A stack of six layers of electrons and holes

Fermions with the Coulomb interaction fill parallel planes, each with density 1/(πr_s²) and a neutralizing background in that plane, with no tunnelling. In Hartree units, we bound the ground-state energy per particle, ε, for d = 0.5, 1 and 2.

Layer | Height z | Charge | r_s | Flavours | Principal masses
1 | 0 | −1 | 1.5 | 1 | 5
2 | d | −1 | 1 | 2 | 2, 10
3 | 2d | −1 | 1 | 6 | 1
4 | 3d | −1 | 1.5 | 4 | 2, 10
5 | 4d | −1 | 1 | 2 | 1, 4
6 | 6d | 1 | 0.6 | 2 | 1, 5

Bounds on ε are rounded outwards (lower ones down, upper ones up). Gaps and the trial's gain come from the printed numbers.

A layer with ν flavours has kinetic energy at least t = 1/(ν m r_s²), and its Fermi sea has the exchange energy −8/(3π√ν r_s), with m the masses' geometric mean and exchange reduced by the ellipse. From above, each layer is independently a sea, a polarized sea or a crystal (a polarized determinant of Gaussians on a triangular lattice). Let x be its share of the particles.

Layer | Share x | t | Exchange | Best state | Kinetic | Potential
1 | 4/60 | 0.08889 | −0.566 | crystal | 0.1276 | −0.6289
2 | 9/60 | 0.11180 | −0.577 | polarized | 0.2236 | −0.8157
3 | 9/60 | 0.16667 | −0.347 | sea | 0.1667 | −0.3465
4 | 4/60 | 0.02485 | −0.272 | polarized | 0.0994 | −0.5438
5 | 9/60 | 0.25000 | −0.583 | sea | 0.2500 | −0.5827
6 | 25/60 | 0.62113 | −0.961 | sea | 0.6211 | −0.9613
So Σxt = 0.34566 and ε ≤ −0.370.

From below (Onsager, Lieb–Narnhofer), smear each charge of layer i, and its background, over a ball of radius Rᵢ, and let zᵢⱼ be the layers' distances. By Newton's theorem that can only lower repulsion, and leaves attraction alone if Rᵢ + Rⱼ ≤ zᵢⱼ. The smeared energy is positive, once the self-energies 3x/(5R) are added. A sheet's potential is −2πn|z|, so unsmearing the backgrounds costs xᵢ⟨|zᵢⱼ + h − h′| − zᵢⱼ⟩/r_s,j² for each ordered pair of layers, h and h′ being heights in their balls. Within a layer that's 18xR/(35r_s²). For hollow shells 3/5 and 18/35 become 1/2 and 2/3.

d = 0.5 | 1 | 2 | 3 | 4 | 5 | 6
R | 0.93 | 0.78 | 0.77 | 0.81 | 0.47 | 0.53
R/r_s | 0.62 | 0.78 | 0.77 | 0.54 | 0.47 | 0.88
self-energy | 0.04301 | 0.11538 | 0.11688 | 0.04938 | 0.19149 | 0.47170
own background | 0.01417 | 0.06017 | 0.05940 | 0.01234 | 0.03626 | 0.31548
Opposite charges about touch for 5–6 (0.47 + 0.53 ≤ 1). The overlap 2–3 (0.78 + 0.77 > 0.5) costs 0.02357, 1–2 (0.93 + 0.78 > 0.5) costs 0.01411, 3–4 (0.77 + 0.81 > 0.5) costs 0.01112, 4–5 (0.81 + 0.47 > 0.5) costs 0.00599 and 1–3 (0.93 + 0.77 > 1) costs 0.00121. The remaining overlaps 1–4, 2–4 and 3–5 together cost 0.00075. So ε ≥ 0.34566 − 0.98784 − 0.49782 − 0.05675, which certifies −1.197.

d = 1 | 1 | 2 | 3 | 4 | 5 | 6
R | 1.2 | 0.93 | 0.93 | 1.06 | 1.01 | 0.65
R/r_s | 0.80 | 0.93 | 0.93 | 0.71 | 1.0 | 1.1
self-energy | 0.03333 | 0.09677 | 0.09677 | 0.03774 | 0.08911 | 0.38462
own background | 0.01829 | 0.07174 | 0.07174 | 0.01615 | 0.07791 | 0.38690
The overlap 2–3 (0.93 + 0.93 > 1) costs 0.00504, 1–2 (1.2 + 0.93 > 1) costs 0.00494, 4–5 (1.06 + 1.01 > 1) costs 0.00416 and 3–4 (0.93 + 1.06 > 1) costs 0.00338. The remaining overlap 1–3 costs less than 0.00001. So ε ≥ 0.34566 − 0.73834 − 0.64273 − 0.01753, which certifies −1.053.

d = 2 | 1 | 2 | 3 | 4 | 5 | 6
R | 1.57 | 1.07 | 1.07 | 1.54 | 1.07 | 0.65
R/r_s | 1.0 | 1.1 | 1.1 | 1.0 | 1.1 | 1.1
self-energy | 0.02548 | 0.08411 | 0.08411 | 0.02597 | 0.08411 | 0.38462
own background | 0.02392 | 0.08254 | 0.08254 | 0.02347 | 0.08254 | 0.38690
The overlap 1–2 (1.57 + 1.07 > 2) costs 0.00016, 3–4 (1.07 + 1.54 > 2) costs 0.00013 and 4–5 (1.54 + 1.07 > 2) costs 0.00013. The remaining overlap 2–3 costs less than 0.00001. So ε ≥ 0.34566 − 0.68840 − 0.68191 − 0.00043, which certifies −1.026.

ε ≥ | d = 0.5 | d = 1 | d = 2
equal shells | −1.240 (R = 0.5) | −1.150 (R = 0.65) | −1.146 (R = 0.67)
unequal shells | −1.211 | −1.109 | −1.079
unequal balls | −1.197 | −1.053 | −1.026
best gap/0.716, the trial's gain over Σxt | 116% | 95% | 92%